Raising a lower bound one operator at a time: one C–Cl σ bond and one C–O σ bond of the molecule OC(Cl)OCl with its O1–C bond stretched to 2.80 Å

The molecule CH₂Cl₂O₂ (SMILES OC(Cl)OCl, with its heavy atoms numbered from the left), with its O1–C bond stretched from 1.34 to 2.80 Å. Bond lengths in Å: C–Cl3 1.83. We keep 4 electrons in 4 atom-centred combinations of RHF/6-31G orbitals, and freeze the other 54. They are 1 = sp(C→Cl3), 2 = sp(Cl3→C), 3 = p(O1→C), 4 = sp(C→O1).

Let a_p and b_p remove an up and a down electron from orbital p, and E_pq = a_p†a_q + b_p†b_q. Then H = Σ h_pq E_pq + ½ Σ (pq|rs) (E_pq E_rs − δ_qr E_ps) is defined by these rounded integrals, with h_pq = h_qp and (pq|rs) = (qp|rs) = (rs|pq). Any others are set to zero. That can drop small repulsion integrals, apart from their mean field, which we add to h. With that and the rounding, this H is only a model of the active space. Energies are in millihartree.
h11 = −1655, h22 = −1481, h33 = −1189, h44 = −1485, h12 = −332, h13 = 7, h14 = −94, h23 = 6, h24 = −8, h34 = −38
(11|11) = 740, (11|22) = 390, (11|33) = 200, (11|44) = 554, (22|22) = 615, (22|33) = 156, (22|44) = 294, (33|33) = 695, (33|44) = 237, (44|44) = 610
(12|12) = 11, (14|14) = 49, (24|24) = 2, (34|34) = 4
(11|12) = 19, (11|14) = 16, (11|23) = −2, (11|24) = 3, (11|34) = −15, (22|12) = 22, (22|14) = 7, (22|23) = −5, (22|24) = −12, (22|34) = −8, (33|12) = 2, (33|13) = −3, (33|14) = 8, (33|24) = 4, (33|34) = −8, (44|13) = −2, (44|14) = 21, (44|24) = 11, (44|34) = −9
(12|14) = 3, (13|14) = −2, (14|24) = −2

E₀ is the lowest energy of this finite-basis H for 4 electrons with total spin 0. ⟨H⟩ is linear in the moments γ_pq = ⟨E_pq⟩ and Γ(pq|rs) = ⟨E_pq E_rs⟩ − δ_qr γ_ps, the spin-free one- and two-electron reduced density matrices (RDMs). As H is real, we can take the state to be real, with γ_pq = γ_qp and Γ(pq|rs) = Γ(rs|pq) = Γ(qp|sr). Minimizing ⟨H⟩ over all values of the moments that meet a chosen set of necessary conditions is a semidefinite program, and gives a lower bound (the variational 2-RDM method, or bootstrap).

Our operators are the excitations E_pq, the triplet excitations M_pq = √6 b_p†a_q, the singlet pairs S_pq = b_q a_p + b_p a_q, the triplet pairs T_pq = √6 a_q a_p, the hole pairs S† and T†, and c_p = √2 a_p and c†. The square roots only clear fractions. Averaging a state over all directions of its spin leaves γ and Γ unchanged, so we always do so, for trial states too. Then γ and Γ determine the averages of our operators' products. Normal ordering gives
⟨E_pq†E_rs⟩ = δ_pr γ_qs + Γ(qp|rs)
⟨M_pq†M_rs⟩ = 3δ_pr γ_qs − Γ(qp|rs) − 2Γ(qs|rp)
⟨S_pq†S_rs⟩ = Γ(pr|qs) + Γ(ps|qr)
⟨T_pq†T_rs⟩ = Γ(pr|qs) − Γ(ps|qr)
For holes, add 2δ_pq w_rs + 2δ_rs w_pq − δ_ps w_rq − δ_rq w_ps to each Γ(pq|rs), where w = δ − γ.

The N-representability conditions that we impose are:
- Sum rules, two for the number of electrons and one for the total spin: Σ γ_pp = 4, Σ_r Γ(pq|rr) = 3γ_pq and Σ_r Γ(pr|rq) = 0.
- Box bounds: 0 ≤ γ_pp ≤ 2, 0 ≤ Γ(pp|qq) ≤ 4, and any other γ is within ±1 and Γ within ±2.
- ⟨A†A⟩ ≥ 0 for each single operator A above.
- The square O†O has ⟨O†O⟩ ≥ 0 for every real combination O of the operators in a chosen basis, so that their moment matrix ⟨A†B⟩ is positive semidefinite. It has a block for each type of operator, and the constant 1 counts as type E. Complete blocks give the P (S, T), Q (S†, T†) and G (E, M) conditions.

This H is small enough to diagonalize, so we do that first. To make a trial state, we take the main kets of the exact lowest state, and optimize and round their amplitudes. This trial state, which we don't normalize, gives an upper bound. In its kets, pq creates the singlet pair a_p†b_q† + a_q†b_p†, and pp creates a_p†b_p†.
ψ = 20|12 34⟩ + 20|22 34⟩ + 13|11 34⟩ + 8|12 33⟩ + 6|11 33⟩ + 6|22 33⟩ + 5|12 44⟩ + 5|22 44⟩ − 3|11 23⟩ + 3|11 44⟩ + 3|13 22⟩ − 2|23 44⟩ − |13 44⟩ + |24 33⟩
Its energy is U ≈ −4542.613, and its correlation energy, counted from the determinant of its most occupied natural orbitals, is 125. The orbitals hold 0.85, 1.16, 1.04 and 0.95 electrons. By the gap we mean U minus the lower bound, and by a gain or loss a rise or fall of the lower bound. We also solve with complete blocks beforehand, and use that bound and E₀ to judge our progress and decide when to stop.

We start with the operators that act only within orbitals {1, 2} or {3, 4}:
Complete blocks: c, c†
Block E: 1, E11, E12, E21, E22, E33, E34, E43, E44
Block M: M11, M12, M21, M22, M33, M34, M43, M44
Block S: all but S13, S14, S23 and S24
Block S†: all but S13†, S14†, S23† and S24†
Block T: T12, T34
Block T†: T12†, T34†
The bound is then −4827.0.

At each step we look for single operators or small groups that would rule out the current minimizer, and shortlist them, mainly by cheap estimates that use ψ. We try each candidate by solving again, and keep the one that raises the bound most per operator. Those that we show or work through are picked afterwards: the winner, and a sample that favours large gains and violations. Choices are made before rounding, and ties or very near ties are broken arbitrarily. Gains, losses and computed bounds follow from the rounded gaps, so a very small gain or loss shows as zero. Moments, matrix entries, weights and other diagnostics are each rounded from unrounded values, so they can disagree in the last digits, or show as zero when small. Numbers are computed in floating point unless they are called proved. Proved bounds are rounded outwards, and the windows between them come from the printed numbers, as do percentages. By the minimizer we mean the optimal moments, taken near their analytic centre if they aren't unique.

In tables, O combines the new operators, and perhaps some already in the basis, so that its square has a negative average at the minimizer.

Steps 1 and 2, showing only what we keep:
step | gap | add | O | ⟨O†O⟩ | in ψ | gain
1 | 284.4 | S24† | S24† − 0.8 S22† + 0.7 S11† | −11 | 0.6 | 121.3
2 | 163.1 | E14 | E14 − 0.7 E33 + 0.7 E44 | −5.1 | 0.63 | 60.5

The dual solution is a certificate: it writes ⟨H⟩ as the bound plus nonnegative terms, such as weighted squares. A term's slack is its value in ψ, so the slacks add up to the gap and show where the bound, or ψ, falls short. In a tight certificate, an operator's square can therefore have a large weight only if the operator nearly annihilates ψ. A certificate's split into squares isn't unique, so squares that we quote in different places can come from different splits.

Step 3. The gap is 102.6. We try 33 candidates, and show 7.
Slack in each block or other part of the certificate, leaving out any that rounds to zero: box bounds 52, single operators 1, E 14, M 7, S 2, S† 12, c 5, c† 10.
(a) The minimizer has Γ(22|23) = 2 (−0.04 in ψ; coefficient −10 in ⟨H⟩, counting every term with this moment), Γ(23|33) = −2 (−0.04 in ψ; coefficient 0 in ⟨H⟩), γ22 = 1.14, γ23 = −0.24, γ33 = 1.06, Γ(22|22) = 0.49, Γ(22|33) = 1.16, Γ(23|32) = −0.81 and Γ(33|33) = 0.17. For O = M23 + 0.8 M22 − 0.6 M33,
⟨O†O⟩ = [3γ33 − 2Γ(22|33) − Γ(23|32)] + 0.64[3γ22 − 3Γ(22|22)] + 0.36[3γ33 − 3Γ(33|33)] + 1.6[3γ23 − 3Γ(22|23)] + 3.6Γ(23|33) + 0.96[Γ(22|33) + 2Γ(23|32)] = 1.67 + 1.25 + 0.96 − 10.75 − 7.20 − 0.44 = −14.51, against 3.2 in ψ.
Adding M23 would constrain Γ(22|23), Γ(23|33), Γ(23|44), Γ(24|33) and 3 more, whose box-bound terms have slack 11 + 9 + 5 + 4 + 5 = 34. It gains 36.9.
(b) The minimizer has Γ(13|44) = 2 (−0.03 in ψ; coefficient −4 in ⟨H⟩), Γ(13|22) = −2 (0.02 in ψ; coefficient 0 in ⟨H⟩), γ11 = 0.86, γ44 = 0.94, Γ(13|31) = −0.24, Γ(22|44) = 1.12 and Γ(44|44) = 0.06. For O = E31 − 0.8 E44 + 0.7 E22,
⟨O†O⟩ = [γ11 + Γ(13|31)] + 0.64[γ44 + Γ(44|44)] + 0.49[γ22 + Γ(22|22)] − 1.6Γ(13|44) + 1.4Γ(13|22) − 1.12Γ(22|44) = 0.62 + 0.64 + 0.80 − 3.20 − 2.80 − 1.25 = −5.19, against 0.74 in ψ.
Adding E31 would constrain Γ(13|33), Γ(13|44), Γ(13|22), Γ(11|13) and Γ(12|31), whose box-bound terms have slack 9 + 6 + 3 + 3 + 2 = 23. It gains 30.2.
Gains from other candidates: E23 → 27.9; M13 → 24.1; M24 → 26.7; S23† → 33.5; T14† → 8.2.
We keep M23, which moves an electron from p(O1→C) to sp(Cl3→C) and flips its spin.

If a square averages to −v at the minimizer, forcing it up to zero should raise the bound by about kv²/2, where k is its stiffness. A new operator often gains more than that, since it allows other squares too. One extra solve gives the stiffness of every square: 1/k = gᵀ(∇²Φ)⁻¹g, where g is the gradient of that average with respect to the independent moments, and Φ = −μ Σ log det is the interior-point solver's barrier, summed over the blocks and scalar inequalities, at the central path's point with μ = gap/200. These estimates can be a poor guide, so we leave them out at steps where box bounds account for much of the gap.

Step 4. The gap is 65.7. We try 32 candidates, and show 10.
Slack by part: box bounds 13, E 14, M 9, S 3, S† 12, c 5, c† 10.
Terms with most slack, taking at most one from each block: 6.0(2 + Γ(11|13)) has 12; the square of S24† + 0.99 S33† − 0.89 S22† + 0.49 S44† + … with weight 9.1 has 10.
The off-diagonal moments that lower the minimizer's energy most, relative to ψ, are γ14 = 0.38 (0.12 in ψ; coefficient −188 in ⟨H⟩), Γ(14|41) = −0.64 (−0.39 in ψ; coefficient 49 in ⟨H⟩) and Γ(11|23) = 2 (−0.04 in ψ; coefficient −4 in ⟨H⟩).
The minimizer has γ14 = 0.38 (0.12 in ψ; coefficient −188 in ⟨H⟩), Γ(14|44) = 0.29 (0.03 in ψ; coefficient 42 in ⟨H⟩), Γ(14|41) = −0.64 (−0.39 in ψ; coefficient 49 in ⟨H⟩), γ11 = 0.87, γ44 = 0.94, Γ(11|11) = 0.22, Γ(11|14) = −0.16, Γ(11|44) = 0.77 and Γ(44|44) = 0.05. For O = E41 − 0.8 E44 + 0.5 E11,
⟨O†O⟩ = [γ11 + Γ(14|41)] + 0.64[γ44 + Γ(44|44)] + 0.25[γ11 + Γ(11|11)] − 1.6[γ14 + Γ(14|44)] + Γ(11|14) − 0.8Γ(11|44) = 0.23 + 0.63 + 0.27 − 1.07 − 0.16 − 0.62 = −0.72, against 0.55 in ψ.
Adding E41 would give the enlarged matrix the lowest eigenvalue −0.64, whose eigenvector's square has stiffness 86, which suggests a gain of 18. It gains 30.7.
Other candidates:
add | lowest eigenvector of the enlarged matrix | eigenvalue −v | eigenvector's square in ψ | k | kv²/2 | gain
E31 | 0.7 E31 + 0.5 E11 − 0.3 E33 − 0.3 E44 + … | −2.6 | 0.27 | 14 | 47 | 15.7
M13 | 0.7 M13 − 0.5 M11 + 0.4 M12 + 0.3 M33 + … | −7.8 | 0.57 | 0.9 | 27 | 27.1
M31 | 0.7 M31 − 0.5 M11 + 0.3 M33 + 0.3 M21 + … | −6.9 | 1.0 | 0.38 | 9.0 | 16.0
S24 | 0.6 S24 − 0.5 S11 + 0.5 S12 − 0.3 S22 + … | −0.79 | 0.19 | 88 | 27 | 8.7
S13† | 0.7 S13† + 0.5 S11† − 0.4 S33† − 0.2 S24† + … | −4.3 | 0.58 | 1.0 | 9.2 | 16.3
S14† | 0.7 S14† + 0.4 S12† + 0.4 S11† − 0.3 S34† + … | −1.5 | 0.32 | 1.6 | 1.8 | 20.1
T23 | 0.8 T34 − 0.5 T12 + 0.4 T23 | −0.32 | 0.19 | 4.6 | 0.2 | 5.3
T24 | 0.7 T34 + 0.6 T24 + 0.3 T12 | −3.2 | 0.54 | 2.6 | 13 | 15.3
T13† | 0.7 T12† − 0.6 T13† + 0.3 T34† | −3.2 | 0.54 | 2.6 | 13 | 15.3
We keep E41, which moves an electron from sp(C→Cl3) to sp(C→O1).

Step 5. The gap is 35.0. We try 31 candidates.
Off the diagonal, the energy is lowered most by γ14 = 0.24 (0.12 in ψ; coefficient −188 in ⟨H⟩), Γ(13|33) = 1.35 (0.01 in ψ; coefficient −6 in ⟨H⟩) and Γ(11|23) = 1.81 (−0.04 in ψ; coefficient −4 in ⟨H⟩).
As a check, we then solve for each operator not yet in block E, with these gains: E13 → 13.3; E23 → 4.3; E24 → 7.0; E31 → 13.0; E32 → 4.5; E42 → 4.3.
And for each not yet in block M: M13 → 14.9; M14 → 1.4; M24 → 3.3; M31 → 11.3; M32 → 1.8; M41 → 0.7; M42 → 2.6.
And for each not yet in block S: S13 → 14.1; S14 → 2.2; S23 → 2.2; S24 → 0.5.
And for each not yet in block S†: S13† → 9.4; S14† → 6.5; S23† → 1.9.
And for each not yet in block T: T13 → 2.6; T14 → 0.9; T23 → 1.4; T24 → 3.8.
And for each not yet in block T†: T13† → 3.8; T14† → 1.4; T23† → 0.9; T24† → 2.6.
The best of these is also the best of our candidates. We keep M13, which moves an electron from p(O1→C) to sp(C→Cl3) and flips its spin. The operator M13 + 1.2 M23 puts an electron into the bonding combination of sp(C→Cl3) and sp(Cl3→C), φ1 + 1.2φ2 (where φ_p is orbital p), which already holds 1.97 electrons. So its square averages to only 0.10 in ψ, against 1.8 for M13 alone. The new certificate has M13 in the square of M13 + 0.94 M23 + 0.7 M43 + 0.3 M33 + …, with weight 3.3, and its cross terms with M13 supply all of the coefficient −6 of Γ(13|33) in ⟨H⟩.

Step 6. The gap is 20.06. We try 31 candidates, and show 11.
Terms with most slack: the square of E22 + 0.95 E11 − 0.26 E14 − 2.19 + … with weight 187 has 4.5; the square of S44† + 0.88 S11† − 0.87 S22† + 0.6 S24† + … with weight 8.2 has 4.4; the square of M44 + 0.84 M33 + 0.79 M22 − 0.53 M21 + … with weight 68 has 2.4.
(a) The minimizer has γ13 = −0.21 (0.01 in ψ; coefficient 14 in ⟨H⟩) and Γ(23|33) = −0.19 (−0.04 in ψ; coefficient 0 in ⟨H⟩). For A = M31, B = M32 and C = M33,
⟨A†A⟩ = 3γ11 − 2Γ(11|33) − Γ(13|31) = 1.07
⟨A†B⟩ = 3γ12 − 2Γ(12|33) − Γ(13|32) = 1.37, ⟨B†B⟩ = 3γ22 − 2Γ(22|33) − Γ(23|32) = 1.79
⟨A†C⟩ = 3γ13 − 3Γ(13|33) = −0.71, ⟨B†C⟩ = 3γ23 − 3Γ(23|33) = 0.46, ⟨C†C⟩ = 3γ33 − 3Γ(33|33) = 2.70
So O = A − 0.8B + 0.4C has ⟨O†O⟩ = −0.41, against 0.49 in ψ.
Adding M31 and M32 would give eigenvalue −0.91 and stiffness 4.5, so we expect 1.9. They gain 5.01, and separately they gain 3.50 and 2.60.
(b) The minimizer has Γ(11|24) = 0.12 (−0.08 in ψ; coefficient 6 in ⟨H⟩) and γ14 = 0.20 (0.12 in ψ; coefficient −188 in ⟨H⟩). For A = E14, B = E11, C = E24 and D = E12,
⟨A†A⟩ = γ44 + Γ(14|41) = 0.44
⟨A†B⟩ = γ14 + Γ(11|14) = 0.33, ⟨B†B⟩ = γ11 + Γ(11|11) = 1.13
⟨A†C⟩ = Γ(14|42) = −0.44, ⟨B†C⟩ = Γ(11|24) = 0.12, ⟨C†C⟩ = γ44 + Γ(24|42) = 0.48
⟨A†D⟩ = γ24 + Γ(12|41) = 0.20, ⟨B†D⟩ = γ12 + Γ(11|12) = 1.31, ⟨C†D⟩ = Γ(12|42) = 0, ⟨D†D⟩ = γ22 + Γ(12|21) = 1.72
So O = A − 0.9B + 0.9C + 0.5D has ⟨O†O⟩ = −0.39, against 0.093 in ψ.
Adding E24 would give eigenvalue −0.24 and stiffness 10, so we expect 0.29. It gains 5.97.
Gains from other candidates: E31 → 0.59; E32 → 1.46; M31 → 3.50; M41 → 3.89; S13 → 0.76; S14 and S24 → 5.44; S13† → 1.74; T13 → 0.74; T23† → 0.05.
We keep E24, which moves an electron from sp(C→O1) to sp(Cl3→C). The operator E24 + 0.8 E14 puts an electron into the bonding combination of sp(Cl3→C) and sp(C→Cl3), φ2 + 0.8φ1, which already holds 1.97 electrons. So its square averages to only 0.025 in ψ, against 0.40 for E24 alone. The new certificate has E24 in the square of E14 + 0.78 E24 − 0.62 E22 + 0.41 + …, with weight 21, and its cross terms with E24 supply −20 of the coefficient −24 of Γ(22|24) in ⟨H⟩.

Step 7. The gap is 14.09. We try 32 candidates, and show 11.
Slack by part: E 6.5, M 3.9, S 1.0, S† 0.7, c 1.6, c† 0.4.
Terms with most slack: the square of E22 + 0.67 E11 + 0.24 E41 − 1.93 + … with weight 167 has 2.6; the square of M44 + 0.92 M22 + 0.89 M12 + 0.79 M33 + … with weight 38 has 1.8.
(a) The minimizer has Γ(11|14) = 0.086 (0.05 in ψ; coefficient 32 in ⟨H⟩), Γ(11|24) = −0.149 (−0.08 in ψ; coefficient 6 in ⟨H⟩), Γ(14|41) = −0.47 (−0.39 in ψ; coefficient 49 in ⟨H⟩), Γ(11|11) = 0.260, Γ(11|12) = 0.377, Γ(11|22) = 0.64, Γ(11|44) = 0.76, Γ(12|21) = 0.58 and Γ(12|41) = 0.137. For O = S11 − 0.6 S12 − 0.6 S14,
⟨O†O⟩ = 2Γ(11|11) + 0.36[Γ(11|22) + Γ(12|21)] + 0.36[Γ(11|44) + Γ(14|41)] − 2.4Γ(11|12) − 2.4Γ(11|14) + 0.72[Γ(11|24) + Γ(12|41)] = 0.520 + 0.439 + 0.104 − 0.905 − 0.206 − 0.009 = −0.057, against 0.074 in ψ.
Adding S14 would give eigenvalue −0.093 and stiffness 640, so we expect 2.8. It gains 2.51.
(b) The minimizer has Γ(11|24) = −0.15 (−0.08 in ψ; coefficient 6 in ⟨H⟩) and Γ(14|41) = −0.47 (−0.39 in ψ; coefficient 49 in ⟨H⟩). For A = E41, B = E42, C = E11 and D = E12,
⟨A†A⟩ = γ11 + Γ(14|41) = 0.39
⟨A†B⟩ = γ12 + Γ(14|42) = 0.502, ⟨B†B⟩ = γ22 + Γ(24|42) = 0.67
⟨A†C⟩ = Γ(11|14) = 0.086, ⟨B†C⟩ = Γ(11|24) = −0.15, ⟨C†C⟩ = γ11 + Γ(11|11) = 1.12
⟨A†D⟩ = Γ(12|14) = 0.02, ⟨B†D⟩ = Γ(12|24) = −0.03, ⟨C†D⟩ = γ12 + Γ(11|12) = 1.32, ⟨D†D⟩ = γ22 + Γ(12|21) = 1.74
So O = A − 0.8B − 0.7C + 0.5D has ⟨O†O⟩ = −0.17, against 0.056 in ψ.
Adding E42 would give eigenvalue −0.15 and stiffness 160, so we expect 1.8. It gains 3.87.
Gains from other candidates: E13, E31 and E32 → 3.57; E23 → 0.75; M31 → 2.23; M32 → 2.00; S13 and S23 → 2.14; S23 → 0.56; S13† → 2.01; S23† → 1.41; T14† → 0.05.
We keep E42, which moves an electron from sp(Cl3→C) to sp(C→O1). The operator E42 − 1.2 E41 takes an electron from the antibonding combination of sp(Cl3→C) and sp(C→Cl3), φ2 − 1.2φ1, which holds only 0.04 electrons. So its square averages to only 0.062 in ψ, against 0.61 for E42 alone. The new certificate has E42 in the square of E41 + 0.74 E14 − 0.69 E42 + 0.52 E22 − 1.24 + …, with weight 34, and its cross terms with E42 supply all of the coefficient −24 of Γ(22|24) in ⟨H⟩.

Step 8. The gap is 10.22. We try 30 candidates, and show 12.
Slack by part: E 5.2, M 2.8, S 0.2, S† 0.5, c 1.1, c† 0.4.
Terms with most slack: the square of E14 − E22 + 0.93 E41 + 0.87 E24 + … with weight 25 has 2.3; the square of M44 + 0.95 M33 + 0.71 M22 − 0.47 M21 + … with weight 46 has 1.2; the square of c1 − 0.8 c2 − 0.34 c4 + 0.3 c3 with weight 13 has 1.2.
(a) The minimizer has Γ(11|13) = −0.24 (0.01 in ψ; coefficient 0 in ⟨H⟩). For A = M11, B = M12 and C = M31,
⟨A†A⟩ = 3γ11 − 3Γ(11|11) = 1.81
⟨A†B⟩ = 3γ12 − 3Γ(11|12) = 1.70, ⟨B†B⟩ = 3γ22 − 2Γ(11|22) − Γ(12|21) = 1.63
⟨A†C⟩ = −3Γ(11|13) = 0.73, ⟨B†C⟩ = −3Γ(12|13) = −0.22, ⟨C†C⟩ = 3γ11 − 2Γ(11|33) − Γ(13|31) = 1.12
So O = A − B − 0.7C has ⟨O†O⟩ = −0.74, against 0.69 in ψ.
Adding M31 would give eigenvalue −0.53 and stiffness 12, so we expect 1.7. It gains 2.79.
(b) The minimizer has γ13 = −0.19 (0.01 in ψ; coefficient 14 in ⟨H⟩). For A = T12† and B = T23†,
⟨A†A⟩ = 6 − 3γ11 − 3γ22 + Γ(11|22) − Γ(12|21) = 0.002
⟨A†B⟩ = 3γ13 + Γ(12|23) − Γ(13|22) = −0.108, ⟨B†B⟩ = 6 − 3γ22 − 3γ33 + Γ(22|33) − Γ(23|32) = 1.23
So O = A + 0.1B has ⟨O†O⟩ = −0.0073, against 0.011 in ψ.
Adding T23† would give eigenvalue −0.020 and stiffness 190, so we expect 0.04. It gains 0.03.
(c) The minimizer has Γ(13|22) = −0.31 (0.02 in ψ; coefficient 0 in ⟨H⟩) and Γ(12|32) = −0.16 (−0.01 in ψ; coefficient 0 in ⟨H⟩). For A = M21, B = M12 and C = M32,
⟨A†A⟩ = 3γ11 − 2Γ(11|22) − Γ(12|21) = 0.72
⟨A†B⟩ = −3Γ(12|12) = −1.05, ⟨B†B⟩ = 3γ22 − 2Γ(11|22) − Γ(12|21) = 1.63
⟨A†C⟩ = −3Γ(12|32) = 0.47, ⟨B†C⟩ = −Γ(12|23) − 2Γ(13|22) = 0.48, ⟨C†C⟩ = 3γ22 − 2Γ(22|33) − Γ(23|32) = 1.76
So O = A + 0.7B − 0.4C has ⟨O†O⟩ = −0.31, against 0.26 in ψ.
Adding M32 would give eigenvalue −0.24 and stiffness 62, so we expect 1.8. It gains 2.55.
Gains from other candidates: E13 → 2.06; E23, E31 and E32 → 3.95; E32 → 1.47; M41 → 2.50; S13 and S23 → 2.85; S14† → 0.60; S23† → 0.94; T24 → 0.25; T14† → 0.68.
We keep M31, which moves an electron from sp(C→Cl3) to p(O1→C) and flips its spin.

Step 9. The gap is 7.43. We try 29 candidates, and show 10.
(a) The minimizer has Γ(11|23) = 0.15 (−0.04 in ψ; coefficient −4 in ⟨H⟩) and Γ(12|32) = −0.10 (−0.01 in ψ; coefficient 0 in ⟨H⟩). For A = E11, B = E12, C = E23 and D = E14,
⟨A†A⟩ = γ11 + Γ(11|11) = 1.11
⟨A†B⟩ = γ12 + Γ(11|12) = 1.325, ⟨B†B⟩ = γ22 + Γ(12|21) = 1.74
⟨A†C⟩ = Γ(11|23) = 0.146, ⟨B†C⟩ = Γ(12|32) = −0.10, ⟨C†C⟩ = γ33 + Γ(23|32) = 0.40
⟨A†D⟩ = γ14 + Γ(11|14) = 0.20, ⟨B†D⟩ = γ24 + Γ(12|41) = 0.12, ⟨C†D⟩ = Γ(14|32) = −0.25, ⟨D†D⟩ = γ44 + Γ(14|41) = 0.49
So O = A − 0.7B − 0.7C − 0.5D has ⟨O†O⟩ = −0.17, against 0.18 in ψ.
Adding E23 would give eigenvalue −0.23 and stiffness 24, so we expect 0.63. It gains 1.23.
(b) The minimizer has Γ(22|23) = 0.12 (−0.04 in ψ; coefficient −10 in ⟨H⟩) and Γ(12|32) = −0.10 (−0.01 in ψ; coefficient 0 in ⟨H⟩). For A = M21, B = M22 and C = M32,
⟨A†A⟩ = 3γ11 − 2Γ(11|22) − Γ(12|21) = 0.73
⟨A†B⟩ = 3γ12 − 3Γ(12|22) = 1.12, ⟨B†B⟩ = 3γ22 − 3Γ(22|22) = 1.80
⟨A†C⟩ = −3Γ(12|32) = 0.31, ⟨B†C⟩ = −3Γ(22|23) = −0.37, ⟨C†C⟩ = 3γ22 − 2Γ(22|33) − Γ(23|32) = 1.76
So O = A − 0.7B − 0.3C has ⟨O†O⟩ = −0.14, against 0.20 in ψ.
Adding M32 would give eigenvalue −0.40 and stiffness 9.4, so we expect 0.75. It gains 1.13.
Gains from other candidates: E13, E23 and E32 → 2.29; E31 → 1.36; E32 → 0.70; S13 and S23 → 0.93; S24 → 0.20; S14† → 0.46; S23† → 0.43; T23 → 0.33.
We keep E31, which moves an electron from sp(C→Cl3) to p(O1→C).

Step 10. The gap is 6.07. We try 28 candidates.
Slack by part: E 4.1, M 1.4, S 0.3, S† 0.3.
Off the diagonal, the energy is lowered most by Γ(14|41) = −0.46 (−0.39 in ψ; coefficient 49 in ⟨H⟩), γ14 = 0.130 (0.118 in ψ; coefficient −188 in ⟨H⟩), γ34 = 0.573 (0.560 in ψ; coefficient −76 in ⟨H⟩) and Γ(14|14) = −0.010 (0.008 in ψ; coefficient 49 in ⟨H⟩).
As a check, we then solve for each operator not yet in block E, with these gains: E13 → 0.54; E23 → 0.72; E32 → 0.48.
And for each not yet in block M: M14 → 0.38; M24 → 0.27; M32 → 0.39; M41 → 0.30; M42 → 0.17.
And for each not yet in block S: S13 → 0.03; S14 → 0.06; S23 → 0.03; S24 → 0.02.
And for each not yet in block S†: S13† → 0.24; S14† → 0.36; S23† → 0.12.
And for each not yet in block T: T13 → 0.54; T14 → 0.18; T23 → 0.37; T24 → 0.33.
And for each not yet in block T†: T13† → 0.33; T14† → 0.37; T23† → 0.18; T24† → 0.54.
The best of these is also the best of our candidates. We keep E23, which moves an electron from p(O1→C) to sp(Cl3→C).

Step 11. The gap is 5.35. We try 28 candidates, and show 8.
Terms with most slack: the square of E41 + 0.88 E11 + 0.86 E14 − 1.8 + … with weight 36 has 2.1; the square of M44 + 0.98 M33 + 0.88 M22 − 0.74 M21 + … with weight 33 has 0.7.
(a) The minimizer has γ34 = 0.572 (0.560 in ψ; coefficient −76 in ⟨H⟩) and γ44 = 0.948 (0.954 in ψ). For A = M34, B = M33, C = M44 and D = M41,
⟨A†A⟩ = 3γ44 − 2Γ(33|44) − Γ(34|43) = 0.1772
⟨A†B⟩ = 3γ34 − 3Γ(33|34) = 0.6750, ⟨B†B⟩ = 3γ33 − 3Γ(33|33) = 2.706
⟨A†C⟩ = −3Γ(34|44) = −0.6687, ⟨B†C⟩ = −Γ(33|44) − 2Γ(34|43) = −2.663, ⟨C†C⟩ = 3γ44 − 3Γ(44|44) = 2.643
⟨A†D⟩ = −3Γ(14|34) = −0.176, ⟨B†D⟩ = −2Γ(13|34) − Γ(14|33) = −0.150, ⟨C†D⟩ = 3γ14 − 3Γ(14|44) = 0.285, ⟨D†D⟩ = 3γ11 − 2Γ(11|44) − Γ(14|41) = 1.46
So O = A − 0.57B − 0.33C + 0.1D has ⟨O†O⟩ = −0.0081, against 0.019 in ψ.
Adding M41 would give eigenvalue −0.021 and stiffness 220, so we expect 0.05. It gains 0.13.
(b) The minimizer has Γ(33|44) = 0.890 (0.900 in ψ), Γ(14|33) = 0.141 (0.123 in ψ; coefficient 16 in ⟨H⟩), Γ(11|33) = 0.91, Γ(13|31) = −0.39, Γ(13|34) = 0.005 and Γ(34|43) = 0.887. For O = T34 + 0.1 T13,
⟨O†O⟩ = [Γ(33|44) − Γ(34|43)] + 0.01[Γ(11|33) − Γ(13|31)] + 0.2[Γ(13|34) − Γ(14|33)] = 0.0030 + 0.0130 − 0.0272 = −0.0112, against 0.0011 in ψ.
Adding T13 would give eigenvalue −0.011 and stiffness 3700, so we expect 0.22. It gains 0.35.
(c) The minimizer has γ11 = 0.852 (0.847 in ψ) and Γ(12|21) = 0.583 (0.567 in ψ; coefficient 11 in ⟨H⟩). For A = T12† and B = T24†,
⟨A†A⟩ = 6 − 3γ11 − 3γ22 + Γ(11|22) − Γ(12|21) = 0.003
⟨A†B⟩ = 3γ14 + Γ(12|24) − Γ(14|22) = 0.137, ⟨B†B⟩ = 6 − 3γ22 − 3γ44 + Γ(22|44) − Γ(24|42) = 1.29
So O = A − 0.1B has ⟨O†O⟩ = −0.012, against 0.0011 in ψ.
Adding T24† would give eigenvalue −0.011 and stiffness 3700, so we expect 0.22. It gains 0.35.
Gains from other candidates: E13 → 0.28; M24 → 0.24; M32 → 0.13; M41 and M42 → 0.34; T13†, T23† and T24† → 0.48.
We keep T13, which takes a triplet pair from sp(C→Cl3) and p(O1→C). To see why T34 and T13 go together, note that T34|23 44⟩ = T13|12 34⟩. These kets have amplitudes −2 and 20 in ψ, so they cancel in T34 + 0.1 T13. Its square averages to 0.0011 in ψ, against 0.012 for T34 alone. The new certificate has T13 in the square of T34 + 0.09 T13 − 0.03 T12, with weight 60.

Step 12. The gap is 5.00. We try 23 candidates, and show 11.
(a) The minimizer has Γ(22|22) = 0.556 (0.573 in ψ) and Γ(11|11) = 0.254 (0.261 in ψ). For A = S11, B = S22, C = S14 and D = S44,
⟨A†A⟩ = 2Γ(11|11) = 0.5086
⟨A†B⟩ = 2Γ(12|12) = 0.7219, ⟨B†B⟩ = 2Γ(22|22) = 1.112
⟨A†C⟩ = 2Γ(11|14) = 0.097, ⟨B†C⟩ = 2Γ(12|42) = −0.041, ⟨C†C⟩ = Γ(11|44) + Γ(14|41) = 0.309
⟨A†D⟩ = 2Γ(14|14) = −0.014, ⟨B†D⟩ = 2Γ(24|24) = −0.026, ⟨C†D⟩ = 2Γ(14|44) = 0.070, ⟨D†D⟩ = 2Γ(44|44) = 0.13
So O = A − 0.7B − 0.4C + 0.2D has ⟨O†O⟩ = −0.013, against 0.017 in ψ.
Adding S14 would give eigenvalue −0.023 and stiffness 1100, so we expect 0.29. It gains 0.33.
(b) The minimizer has Γ(23|32) = −0.66 (−0.58 in ψ; coefficient 0 in ⟨H⟩) and Γ(23|33) = −0.071 (−0.040 in ψ; coefficient 0 in ⟨H⟩). For A = S23, B = S13 and C = S33,
⟨A†A⟩ = Γ(22|33) + Γ(23|32) = 0.529
⟨A†B⟩ = Γ(12|33) + Γ(13|32) = 0.498, ⟨B†B⟩ = Γ(11|33) + Γ(13|31) = 0.536
⟨A†C⟩ = 2Γ(23|33) = −0.142, ⟨B†C⟩ = 2Γ(13|33) = 0.017, ⟨C†C⟩ = 2Γ(33|33) = 0.28
So O = A − 0.9B + 0.5C has ⟨O†O⟩ = −0.021, against 0.057 in ψ.
Adding S13 and S23 would give eigenvalue −0.030 and stiffness 87, so we expect 0.04. They gain 0.06, and separately they gain 0.03 and 0.04.
Gains from other candidates: E13 → 0.29; E32 → 0.21; M14 → 0.20; M14 and M24 → 0.56; M24 → 0.14; M32 → 0.01; M41 and M42 → 0.19; S24 → 0.12; S14† → 0.30.
We keep S14, which takes a singlet pair from sp(C→Cl3) and sp(C→O1). The new certificate has S14 in the square of S11 + 0.51 S44 − 0.39 S14 − 0.29 S12 + …, with weight 22, and its cross terms with S14 supply 4.9 of the coefficient 6 of Γ(12|41) in ⟨H⟩.

Step 13. The gap is 4.67. We try 23 candidates, and show 9.
add | eigenvector | −v | in ψ | k | kv²/2 | gain
E32 | 0.5 E32 − 0.5 E31 − 0.4 E41 + 0.3 E33 + … | −0.033 | 0.013 | 560 | 0.30 | 0.46
M14 | 0.5 M34 + 0.5 M11 − 0.4 M33 − 0.1 M14 + … | −0.019 | 0.0074 | 650 | 0.12 | 0.23
M14, M24 | 0.6 M24 + 0.4 M14 − 0.4 M13 − 0.4 M23 + … | −0.10 | 0.018 | 42 | 0.21 | 0.61
M42 | 0.8 M43 + 0.3 M12 + 0.2 M13 + 0.1 M42 + … | −0.016 | 0.019 | 670 | 0.09 | 0.20
S24 | 0.7 S14 − 0.4 S24 − 0.4 S33 − 0.3 S11 + … | −0.022 | 0.012 | 730 | 0.18 | 0.24
S13† | 0.8 S33† + 0.4 S11† − 0.4 S22† − 0.1 S13† + … | −0.0042 | 0.0041 | 2800 | 0.02 | 0.06
S14† | 0.5 S14† + 0.5 S44† + 0.5 S11† + 0.4 S12† + … | −0.017 | 0.0077 | 2400 | 0.35 | 0.29
S23† | 0.7 S44† − 0.5 S22† + 0.4 S11† + 0.2 S23† + … | −0.0049 | 0.019 | 500 | 0.01 | 0.02
T23† | 0.7 T12† + 0.7 T34† + 0.2 T23† | −0.0063 | 0.0021 | 1500 | 0.03 | 0.04
We keep E32, which moves an electron from sp(Cl3→C) to p(O1→C). The operator E32 − 1.2 E31 takes an electron from the antibonding combination of sp(Cl3→C) and sp(C→Cl3), φ2 − 1.2φ1, which holds only 0.04 electrons. So its square averages to only 0.083 in ψ, against 0.58 for E32 alone. The new certificate has E32 in the square of E32 − 0.92 E31 − 0.19 E22 + 0.75 + …, with weight 12, and its cross terms with E32 supply −4.6 of the coefficient −10 of Γ(22|23) in ⟨H⟩.

Step 14. The gap is 4.21. We try 22 candidates, and show 7.
Slack by part: E 2.69, M 1.13, S 0.16, S† 0.09, T 0.14.
Off the diagonal, the energy is lowered most by Γ(14|41) = −0.47 (−0.39 in ψ; coefficient 49 in ⟨H⟩), γ34 = 0.568 (0.560 in ψ; coefficient −76 in ⟨H⟩), Γ(14|44) = 0.026 (0.035 in ψ; coefficient 42 in ⟨H⟩) and Γ(11|34) = 0.502 (0.491 in ψ; coefficient −30 in ⟨H⟩).
add | eigenvector | −v | in ψ | k | kv²/2 | gain
E13 | 0.5 E23 + 0.5 E22 − 0.4 E33 + 0.3 E13 + … | −0.0082 | 0.012 | 1100 | 0.04 | 0.06
M14, M24 | 0.7 M43 − 0.5 M24 − 0.4 M14 + 0.2 M13 + … | −0.086 | 0.015 | 19 | 0.07 | 0.39
M24 | 0.5 M43 + 0.4 M33 + 0.3 M21 − 0.2 M24 + … | −0.030 | 0.0085 | 250 | 0.11 | 0.24
M41 | 0.8 M43 − 0.3 M34 − 0.2 M44 + 0.1 M41 + … | −0.011 | 0.014 | 1400 | 0.08 | 0.14
S13, S23, S24 | 0.5 S14 + 0.4 S23 − 0.4 S13 + 0.4 S44 + … | −0.036 | 0.013 | 180 | 0.12 | 0.59
S23 | 0.7 S44 + 0.4 S11 + 0.3 S33 + 0.2 S23 + … | −0.0055 | 0.0067 | 610 | 0.01 | 0.04
S24 | 0.7 S14 − 0.5 S24 − 0.4 S11 + 0.3 S12 + … | −0.016 | 0.012 | 920 | 0.12 | 0.18
We keep M24, which moves an electron from sp(C→O1) to sp(Cl3→C) and flips its spin.

Step 15. The gap is 3.97. We try 22 candidates, and show 6.
Terms with most slack: the square of E11 + 0.93 E44 + 0.45 E22 − 2.32 + … with weight 260 has 1.1; the square of M22 + 0.8 M44 + 0.78 M33 − 0.71 M21 + … with weight 58 has 0.8.
add | eigenvector | −v | in ψ | k | kv²/2 | gain
M14 | 0.5 M24 − 0.4 M43 + 0.4 M14 − 0.3 M34 + … | −0.045 | 0.015 | 85 | 0.09 | 0.15
M42 | 0.5 M12 + 0.5 M43 − 0.5 M11 + 0.07 M42 + … | −0.0048 | 0.014 | 3200 | 0.04 | 0.12
S13, S23, S24 | 0.6 S14 − 0.4 S24 − 0.4 S11 − 0.3 S13 + … | −0.027 | 0.011 | 710 | 0.26 | 0.56
S24 | 0.7 S14 − 0.5 S11 − 0.4 S24 + 0.3 S12 + … | −0.017 | 0.011 | 1300 | 0.19 | 0.20
S13†, S23† | 0.6 S23† − 0.6 S33† + 0.4 S13† + 0.4 S44† + … | −0.021 | 0.012 | 230 | 0.05 | 0.06
S14† | 0.5 S12† + 0.5 S11† + 0.5 S14† + 0.3 S44† + … | −0.015 | 0.0069 | 1400 | 0.16 | 0.18
We keep S24, which takes a singlet pair from sp(Cl3→C) and sp(C→O1). The operator S24 − 1.2 S14 takes an electron from the antibonding combination of sp(Cl3→C) and sp(C→Cl3), φ2 − 1.2φ1, which holds only 0.04 electrons. So its square averages to only 0.027 in ψ, against 0.56 for S24 alone. The new certificate has S24 in the square of S14 − 0.64 S24 − 0.34 S11 + 0.22 S12 + …, with weight 16.

With 15 operators added, the bound is −4546.38 and the gap is 3.77. We stop here, because little is left to gain in this way.

To judge what completing one block would gain, we can add up kv²/2 over the negative eigenvectors that it would have at the last minimizer:
block | lowest eigenvalue | Σ kv²/2 | gain
E | −0.014 | 0.15 | 0.19
M | −0.041 | 0.11 | 0.23
S | −0.017 | 0.19 | 0.36
S† | −0.027 | 0.10 | 0.21
T | −0.0016 | <0.01 | 0.02
T† | −0.0016 | <0.01 | 0.02
Completing every block, which gives all of P, Q and G, would leave a gap of 3.03. Adding the T1 and T2 conditions as well, ⟨O†O + OO†⟩ ≥ 0 for every cubic O, would leave 1.413.

To see which of the first 14 choices still matter, we take each out of the final basis in turn:
operators | gain when added | loss if removed now
S24† | 121.3 | 0.06
E14 | 60.5 | 2.60
M23 | 36.9 | 0.06
E41 | 30.7 | 1.35
M13 | 14.9 | 0.09
E24 | 5.97 | 0.79
E42 | 3.87 | 0.58
M31 | 2.79 | 0.17
E31 | 1.36 | 0.91
E23 | 0.72 | 0.46
T13 | 0.35 | 0.18
S14 | 0.33 | 0.48
E32 | 0.46 | 0.45
M24 | 0.24 | 0.26

A cheaper search takes the candidate with the highest score per operator at each step, without trying the others. Let −v be the lowest eigenvalue that the candidate's block would have at the minimizer, and s the average in ψ of that eigenvector's square. To offset the factors √6, we divide the violations in blocks M, T and T† by 3 before comparing them. From the same start, each score picks up to 13 operators, and stops sooner if it finds no candidate that fits. These are its picks, and the gap after each:
By the violation v: S24 → 177.0; S13† → 145.6; S23† → 123.0; S14† → 73.7; E23 → 45.7; E41 → 33.4; S14 → 14.59; S24† → 10.42; S13 → 9.20; S23 → 8.24; E13 → 7.72; E42 → 6.61; E24 → 5.67.
By the relative violation v/(v + s): S23 → 264.4; S14† → 184.2; S13 → 172.9; S24† → 69.9; E41 → 31.1; E32 → 22.80; S14 → 11.81; E31 → 10.73; S24 → 8.49; E42 → 7.56; T14 → 6.03; T24† → 5.08; T23 → 4.96.
By their product v²/(v + s): S24† → 163.1; S13† → 131.9; S23 → 111.8; S14† → 71.3; E23 → 48.7; E42 → 35.5; S14 → 14.48; S13 → 11.52; E41 → 9.52; S23† → 7.52; E13 → 7.08; S24 → 6.61; M14 → 5.88.
The search above left 4.21 after 13 operators.

The sum-of-squares certificate for the conditions that we chose, rounded to rational numbers and verified in exact arithmetic, proves E₀ ≥ −4546.39. These are some of its main squares:
weight | operator | slack
661 | E11 + 0.59 E22 + 0.57 E44 − 2.14 + … | 0.66
298 | E22 − 0.48 E21 + 0.33 E12 − 1.21 + … | 0.38
114 | E44 + 0.27 E14 + 0.18 E34 − 0.97 + … | 0.39
60 | M33 + 0.96 M44 + 0.86 M22 − 0.6 M21 + … | 0.73
16 | M34 + 0.68 M22 − 0.56 M21 + 0.32 M44 + … | 0.14
11 | S12† + 0.71 S22† + 0.57 S11† + 0.4 S44† + … | 0.07
The sum E11 + E22 counts the electrons in sp(C→Cl3) and sp(Cl3→C) together, and that number fluctuates much less than its parts: its variance is 0.016 in ψ, against 0.39 for E11 alone.

With the trial state, we have proved −4546.39 ≤ E₀ ≤ −4542.61, a window of 3.78, or 3.0% of ψ's correlation energy. Our earlier diagonalization gave E₀ ≈ −4544.03, so the lower bound is off by 2.36 and the upper by 1.42.